Replacing the long-range repulsion in an acyclic C₁₂H₁₄ non-Kekulé diradical by a short-range lower bound

The molecule is C₁₂H₁₄, with the SMILES [CH2]C=CC(=CC([CH2])=C)C(=C)C=C. Its 12 carbons, numbered in that order, have one π orbital each, and the 11 bonds are 1–2–…–7, 9–10, 11–12, 4–9, 6–8 and 9–11. The Hamiltonian is H = −t Σ hᵢⱼ + U Σ nᵢ↑nᵢ↓ + Σ Vᵢⱼ(nᵢ − 1)(nⱼ − 1), where hᵢⱼ = Σσ (c†ᵢσ cⱼσ + h.c.) hops along a bond. Here t = 2.4 eV and U = 8 eV. The geometry is idealized as flat, with bonds of 1.4 Å and 120° angles; 1–2–3–4, 2–3–4–5, 9–4–5–6, 3–4–9–11, 4–5–6–8 and 4–9–11–12 are trans. The last sum has each pair of atoms once. At r Å apart, Vᵢⱼ is the screened form U/(2√(1 + 0.6117r²)) rounded to 0.01 eV, which at the shortest distances gives 2.70 eV at 1.40 Å, 1.87 eV at 2.42 Å and 1.66 eV at 2.80 Å.

E₀ is the lowest energy of this finite Pariser–Parr–Pople model with 12 π electrons. How much of the repulsion can a short-range model keep, while staying below it as an operator?

Bounds are rounded outwards (lower ones down, upper ones up), and the uniform repulsion W is rounded down. Errors come from the printed numbers.

Up to one-body terms the repulsion is ½Σᵢⱼ Vᵢⱼnᵢnⱼ, with Vᵢᵢ = U. Some of its rows are:
atom 1: 8.00, 2.70, 1.87, 1.31, 1.02, 0.98, 1.16, 0.78, 1.16, 1.31, 0.89, 0.78
atom 2: 2.70, 8.00, 2.70, 1.87, 1.31, 1.16, 1.31, 0.89, 1.66, 1.87, 1.16, 0.98
atom 3: 1.87, 2.70, 8.00, 2.70, 1.87, 1.66, 1.87, 1.16, 1.87, 1.66, 1.31, 1.02
atom 4: 1.31, 1.87, 2.70, 8.00, 2.70, 1.87, 1.66, 1.31, 2.70, 1.87, 1.87, 1.31
atom 5: 1.02, 1.31, 1.87, 2.70, 8.00, 2.70, 1.87, 1.87, 1.87, 1.31, 1.66, 1.16
atom 6: 0.98, 1.16, 1.66, 1.87, 2.70, 8.00, 2.70, 2.70, 1.31, 1.02, 1.16, 0.89

Put xᵢ = nᵢ − 1, so that Σxᵢ = 0; all eigenvalues below are on such neutral vectors. If V − W is positive semidefinite on them, dropping ½x·(V − W)x can only lower the energy. This is Onsager's argument, and it leaves the repulsion W and a one-body potential. The simpler model's ground state, tried in the full H, also gives an upper bound. A uniform on-site W can be as large as V's least eigenvalue, 4.623 eV, whose charge pattern is (0.02, −0.11, 0.28, −0.57, 0.35, −0.24, 0.06, 0.06, 0.52, −0.17, −0.29, 0.11). With W = 4.62 eV, the dropped term's mean in H's numerical ground state is spread over V's eigenvectors as follows.

eigenvalue v | ⟨x²⟩ along it | ½(v − 4.62)⟨x²⟩
4.623 | 0.5471 | 0.001
4.807 | 0.4887 | 0.046
4.852 | 0.5087 | 0.059
5.128 | 0.4638 | 0.118
5.476 | 0.4237 | 0.181
5.737 | 0.2825 | 0.158
6.132 | 0.2174 | 0.164
6.416 | 0.1625 | 0.146
7.460 | 0.1609 | 0.228
9.429 | 0.0615 | 0.148
10.544 | 0.0386 | 0.114

A small semidefinite program then chooses, for each of three ranges, a W that is positive semidefinite on neutral vectors and makes that mean nearly least, and V − W ⪰ 0 is checked exactly after rounding. The longest-ranged W is not shown. The table has each entry where some W isn't 0.

atom or pair | V | W on-site | W up to one bond
1 | 8.00 | 5.63 | 6.44
2 | 8.00 | 4.40 | 5.59
3 | 8.00 | 4.94 | 5.12
4 | 8.00 | 4.40 | 5.15
5 | 8.00 | 5.12 | 5.56
6 | 8.00 | 4.15 | 5.49
7 | 8.00 | 5.55 | 5.85
8 | 8.00 | 6.12 | 5.83
9 | 8.00 | 4.31 | 5.38
10 | 8.00 | 5.38 | 5.71
11 | 8.00 | 4.41 | 5.68
12 | 8.00 | 5.59 | 6.23
1–2 | 2.70 | 0 | 0.84
2–3 | 2.70 | 0 | 0.40
3–4 | 2.70 | 0 | 0.31
4–5 | 2.70 | 0 | 0.36
4–9 | 2.70 | 0 | 0.34
5–6 | 2.70 | 0 | 0.48
6–7 | 2.70 | 0 | 0.54
6–8 | 2.70 | 0 | 0.50
9–10 | 2.70 | 0 | 0.50
9–11 | 2.70 | 0 | 0.42
11–12 | 2.70 | 0 | 0.78

Each interacting model's energy is certified by Barta's inequality in Lieb's cone of spin-reflection-positive states, in about 5.9 s. The best determinant found, with Sᶻ = 1, gives −18.644 eV, which is 1.930 eV above the last row's upper bound. Errors are measured from that bound, as shares of this correlation energy.

W | largest eigenvalue of V − W | dropped term's mean in H's state | Σ⟨nᵢ↑nᵢ↓⟩ in the simpler model | E₀ ≥ | E₀ ≤ | lower bound's error
none (Hartree) | 10.54 | 9.114 | degenerate | −32.700 | – | 628%
uniform on-site | 5.92 | 1.363 | 1.85 | −22.047 | −20.453 | 76%
on-site | 5.57 | 0.934 | 1.78 | −21.574 | −20.502 | 52%
up to one bond | 4.01 | 0.479 | 1.73 | −21.074 | −20.553 | 26%
up to two bonds | 2.82 | 0.298 | 1.71 | −20.881 | −20.566 | 16%
all of V | 0.00 | 0.000 | 1.68 | −20.575 | −20.574 | –

Cutting V off in the fluctuations x, while keeping the one-body potential, isn't safe. Taking U alone or U and the bonds' Vᵢⱼ as W leaves least eigenvalues of −3.38 and −4.00 eV in V − W, and gives energies of about −16.809 and −20.356 eV, both above E₀.